Temple's inequality for hard-core bosons on a strip of three triangles

The bonds ⟨ij⟩ are 1–2, 1–3, 2–3, 2–4, 3–4, 3–5, 4–5. N bosons, at most one to a site, have H = Σ [V nᵢnⱼ − t(bᵢ†bⱼ + bⱼ†bᵢ)]. Enclose the lowest eigenvalue E₀ for
  (a) N = 3; t = 3 on 2–4 and 1 elsewhere; V = 6 on 2–4, 3 on 1–2, 4–5 and 1 elsewhere
  (b) N = 3; t = 1; V = 4
  (c) N = 3; t = 1; V = −1

Bounds on energies and overlaps are rounded outwards (lower ones down, upper ones up). Percentages come from the rounded numbers as printed.

(a) No off-diagonal element is positive, so by Perron–Frobenius some ground state is nonnegative and has every symmetry. Up to the site permutation (1 5)(2 4), the amplitudes (with their weights) are ψ₁ on 11100 (2), ψ₂ on 11010 (2), ψ₃ on 11001 (2), ψ₄ on 10110 (2), ψ₅ on 10101 (1), ψ₆ on 01110 (1). The weight w counts the configurations that share an amplitude. H is symmetric for the squared norm Σ wψ², and ⟨H⟩ = Σ wψ(Hψ)/Σ wψ². On the amplitudes, H acts as
  (Hψ)₁ = 5ψ₁ − ψ₂ − ψ₃ − 3ψ₄
  (Hψ)₂ = −ψ₁ + 9ψ₂ − ψ₃ − ψ₄ − ψ₆
  (Hψ)₃ = −ψ₁ − ψ₂ − ψ₄ − ψ₅
  (Hψ)₄ = −3ψ₁ − ψ₂ − ψ₃ + 2ψ₄ − ψ₅ − ψ₆
  (Hψ)₅ = −2ψ₃ − 2ψ₄ + 2ψ₅
  (Hψ)₆ = −2ψ₂ − 2ψ₄ + 8ψ₆

Delete row and column 4. What is left maps (1, 1, 5, 4, 1) to (−1, 2, −6, −2, 6), so none of its levels is below the smallest entry-by-entry ratio of the second vector to the first (Barta). By interlacing, the second level of these equations is at least β = −6/5. Then ⟨(H − E₀)(H − β)⟩ ≥ 0 gives E₀ ≥ ⟨H⟩ − σ²/(β − ⟨H⟩), for a state of variance σ² with ⟨H⟩ < β (Temple), while E₀ ≤ ⟨H⟩.

ψ = (2, 1, 4, 3, 3, 1) has Hψ = (−4, −1, −9, −9, −8, 0), and
  ⟨ψ|ψ⟩ = 8 + 2 + 32 + 18 + 9 + 1 = 70
  ⟨ψ|Hψ⟩ = −16 − 2 − 72 − 54 − 24 = −168
  ⟨Hψ|Hψ⟩ = 32 + 2 + 162 + 162 + 64 = 422
So ⟨H⟩ = −168/70 = −12/5 = −2.4 and σ² = 422/70 − (168/70)² ≈ 0.2686. In terms of the three sums, Temple's bound is (β⟨ψ|Hψ⟩ − ⟨Hψ|Hψ⟩)/(β⟨ψ|ψ⟩ − ⟨ψ|Hψ⟩), so E₀ ≥ [−(6/5)·(−168) − 422]/[−(6/5)·70 + 168] = −551/210 ≥ −2.6239.

ψ = (7, 3, 14, 12, 12, 3) has Hψ = (−18, −9, −34, −29, −28, −6), and
  ⟨ψ|ψ⟩ = 98 + 18 + 392 + 288 + 144 + 9 = 949
  ⟨ψ|Hψ⟩ = −252 − 54 − 952 − 696 − 336 − 18 = −2308
  ⟨Hψ|Hψ⟩ = 648 + 162 + 2312 + 1682 + 784 + 36 = 5624
So ⟨H⟩ = −2308/949 ≤ −2.4320 and σ² = 5624/949 − (2308/949)² ≈ 0.0115. Then E₀ ≥ [−(6/5)·(−2308) − 5624]/[−(6/5)·949 + 2308] = −7136/2923 ≥ −2.4414. This state's squared overlap with the ground state is at least (β − ⟨H⟩)/(β − E₀) (Eckart), and so by the lower bound at least 0.992.

Hence −2.4414 ≤ E₀ ≤ −2.4320, a gap of 0.21% of the trial energy's depth below the best unsymmetrized configuration (at 2). Numerically (uncertified) E₀ ≈ −2.43336, so the lower bound has 86% of the slack.

(b) Now
  (Hψ)₁ = 12ψ₁ − ψ₂ − ψ₃ − ψ₄
  (Hψ)₂ = −ψ₁ + 8ψ₂ − ψ₃ − ψ₄ − ψ₆
  (Hψ)₃ = −ψ₁ − ψ₂ + 3ψ₃ − ψ₄ − ψ₅
  (Hψ)₄ = −ψ₁ − ψ₂ − ψ₃ + 8ψ₄ − ψ₅ − ψ₆
  (Hψ)₅ = −2ψ₃ − 2ψ₄ + 8ψ₅
  (Hψ)₆ = −2ψ₂ − 2ψ₄ + 12ψ₆

Delete row and column 3. What is left maps (2, 4, 5, 4, 3) to (15, 22, 27, 22, 18), so β = 27/5.

ψ = (1, 1, 4, 1, 2, 0) has Hψ = (6, 2, 7, 0, 6, −4), and
  ⟨ψ|ψ⟩ = 2 + 2 + 32 + 2 + 4 = 42
  ⟨ψ|Hψ⟩ = 12 + 4 + 56 + 12 = 84
  ⟨Hψ|Hψ⟩ = 72 + 8 + 98 + 36 + 16 = 230
So ⟨H⟩ = 84/42 = 2 and σ² = 230/42 − (84/42)² ≈ 1.4762. Then E₀ ≥ [(27/5)·84 − 230]/[(27/5)·42 − 84] = 559/357 ≥ 1.5658.

ψ = (2, 3, 12, 4, 5, 1) has Hψ = (5, 5, 22, 9, 8, −2), and
  ⟨ψ|ψ⟩ = 8 + 18 + 288 + 32 + 25 + 1 = 372
  ⟨ψ|Hψ⟩ = 20 + 30 + 528 + 72 + 40 − 2 = 688
  ⟨Hψ|Hψ⟩ = 50 + 50 + 968 + 162 + 64 + 4 = 1298
So ⟨H⟩ = 688/372 = 172/93 ≤ 1.8495 and σ² = 1298/372 − (688/372)² ≈ 0.0687. Then E₀ ≥ [(27/5)·688 − 1298]/[(27/5)·372 − 688] = 6043/3302 ≥ 1.8301. This state's squared overlap with the ground state is at least 0.994.

Hence 1.8301 ≤ E₀ ≤ 1.8495, a gap of 0.90% of the trial energy's depth below the best unsymmetrized configuration (at 4). Numerically E₀ ≈ 1.8424, so the lower bound has 63% of the slack.

(c) Now
  (Hψ)₁ = −3ψ₁ − ψ₂ − ψ₃ − ψ₄
  (Hψ)₂ = −ψ₁ − 2ψ₂ − ψ₃ − ψ₄ − ψ₆
  (Hψ)₃ = −ψ₁ − ψ₂ − 2ψ₃ − ψ₄ − ψ₅
  (Hψ)₄ = −ψ₁ − ψ₂ − ψ₃ − 2ψ₄ − ψ₅ − ψ₆
  (Hψ)₅ = −2ψ₃ − 2ψ₄ − 2ψ₅
  (Hψ)₆ = −2ψ₂ − 2ψ₄ − 3ψ₆

Delete row and column 4. What is left maps (1, 1, 1, 1, 1) to (−5, −5, −5, −4, −5), so β = −5.

ψ = (3, 3, 3, 4, 3, 4) has Hψ = (−19, −20, −19, −24, −20, −26), and
  ⟨ψ|ψ⟩ = 18 + 18 + 18 + 32 + 9 + 16 = 111
  ⟨ψ|Hψ⟩ = −114 − 120 − 114 − 192 − 60 − 104 = −704
  ⟨Hψ|Hψ⟩ = 722 + 800 + 722 + 1152 + 400 + 676 = 4472
So ⟨H⟩ = −704/111 ≤ −6.3423 and σ² = 4472/111 − (704/111)² ≈ 0.0630. Then E₀ ≥ [−5·(−704) − 4472]/[−5·111 + 704] = −952/149 ≥ −6.3893.

ψ = (11, 12, 11, 14, 12, 16) has Hψ = (−70, −76, −71, −90, −74, −100), and
  ⟨ψ|ψ⟩ = 242 + 288 + 242 + 392 + 144 + 256 = 1564
  ⟨ψ|Hψ⟩ = −1540 − 1824 − 1562 − 2520 − 888 − 1600 = −9934
  ⟨Hψ|Hψ⟩ = 9800 + 11552 + 10082 + 16200 + 5476 + 10000 = 63110
So ⟨H⟩ = −9934/1564 = −4967/782 ≤ −6.3516 and σ² = 63110/1564 − (9934/1564)² ≈ 0.0080. Then E₀ ≥ [−5·(−9934) − 63110]/[−5·1564 + 9934] = −960/151 ≥ −6.3577. This state's squared overlap with the ground state is at least 0.995.

Hence −6.3577 ≤ E₀ ≤ −6.3516, a gap of 0.18% of the trial energy's depth below the best unsymmetrized configuration (at −3). Numerically E₀ ≈ −6.35316, so the lower bound has 74% of the slack.